Is there a gap in a qutrit chain with the moves 010 ↔ 100 and 120 ↔ 210?

Each site of an infinite chain has the states |0⟩, |1⟩, |2⟩, and H = Σhᵢ, where hᵢ acts on 3 consecutive sites as P₁ + P₂ + P₃, with orthogonal projectors on
P₁: |010⟩ − |100⟩
P₂: |120⟩ − 2|210⟩
P₃: |122⟩
Bound Δ, the infimum of the positive spectrum over all finite defects and domain walls between zero-energy states.

All bounds are rounded outwards (lower ones down, upper ones up).

The moves conserve the counts N(1) and N(2). Up to period 3, the repeating patterns on which no term acts are 0, 1, 2, 02, 12, 002, 011, 022 and 112.

On 4 sites, h₁+h₂ splits the strings on which it acts into connected classes:
0010 0100 1000: [[1,−1,0], [−1,2,−1], [0,−1,1]]/2, eigenvalues 0, 1/2, 3/2
0101 1001 (and 7 more with this spectrum): [[1,−1], [−1,1]]/2, eigenvalues 0, 1
0122 (and 5 more with this spectrum): 1
1200 2010 2100: [[2,0,−4], [0,5,−5], [−4,−5,13]]/10, characteristic polynomial x(5x² − 10x + 3), eigenvalues 0, (5 − √10)/5, (5 + √10)/5

On 5 sites, h₁+h₂+h₃ has these lowest classes:
00010 00100 01000 10000: [[1,−1,0,0], [−1,2,−1,0], [0,−1,2,−1], [0,0,−1,1]]/2, characteristic polynomial x(x − 1)(2x² − 4x + 1), eigenvalues 0, (2 − √2)/2, 1, (2 + √2)/2
01010 01100 10010 10100 11000: [[2,−1,−1,0,0], [−1,1,0,0,0], [−1,0,2,−1,0], [0,0,−1,2,−1], [0,0,0,−1,1]]/2, characteristic polynomial x(4x² − 6x + 1)(4x² − 10x + 5), eigenvalues 0, (3 − √5)/4, (5 − √5)/4, (3 + √5)/4, (5 + √5)/4
01200 02010 02100 (and 3 more with this spectrum): [[2,0,−4], [0,5,−5], [−4,−5,13]]/10, characteristic polynomial x(5x² − 10x + 3), eigenvalues 0, (5 − √10)/5, (5 + √10)/5
11200 12010 12100 21010 21100: [[2,0,−4,0,0], [0,7,−5,−4,0], [−4,−5,13,0,0], [0,−4,0,13,−5], [0,0,0,−5,5]]/10, characteristic polynomial x(50x⁴ − 200x³ + 255x² − 110x + 13), eigenvalues 0, 0.190, 0.506, 1.49, 1.81
12000 20010 20100 21000: [[2,0,0,−4], [0,5,−5,0], [0,−5,10,−5], [−4,0,−5,13]]/10, characteristic polynomial x(x − 1)(20x² − 40x + 7), eigenvalues 0, (10 − √65)/10, 1, (10 + √65)/10
12120 12210: [[1,−2], [−2,9]]/5, characteristic polynomial 5x² − 10x + 1, eigenvalues (5 − 2√5)/5, (5 + 2√5)/5

Lower bounds. Let εₘ be the least nonzero level of m consecutive terms with open ends. Terms more than 2 apart commute, so their products are ≥ 0, and ‖h‖ ≤ 1. Squaring the block and adding its translates, as Knabe did, then gives Δ ≥ (mεₘ − 2²)/(m − 2), which no length below makes positive. A semidefinite program also looks for a γ for which H² − γH splits into positive m-term pieces and positive distant products, so Δ ≥ γ.
m | largest matrix | εₘ ≥ | in the class of | unknowns in the program | γ | seconds
3 | 5 | 0.1055 | 12120 | 20 | fails (≈ −0.62) | 0.04
4 | 9 | 0.1033 | 112000 | 106 | fails (≈ −0.43) | 0.1
5 | 14 | 0.0165 | 1211200 | 485 | fails (≈ −0.15) | 0.4
6 | 28 | 0.0165 | 01211200 | – | not run | 0.2

Upper bounds. H maps a finite defect in such patterns only to other shapes and positions of it, and any positive level among these is at least Δ (z is the Bloch phase per step, tried at ±1). A search of thousands of defects for low levels gave these examples:
- …111 222… cannot move. On it H = 1.
- …1212 0 111… and …1212 210 111… form a closed class, which stays in place. On it 5H = [[1,−2], [−2,9]]. Here the lowest level is (5 − 2√5)/5 ≤ 0.1056.
- …000 1 000… only hops, in steps of 1. On it 2H = 2 − z − z⁻¹. Its rank is 0 at z = 1 but 1 at z = −1. So a band rises continuously from zero, as about 0.50 times the squared change in wave number.

Hence Δ = 0, and no block of any length could give a positive bound.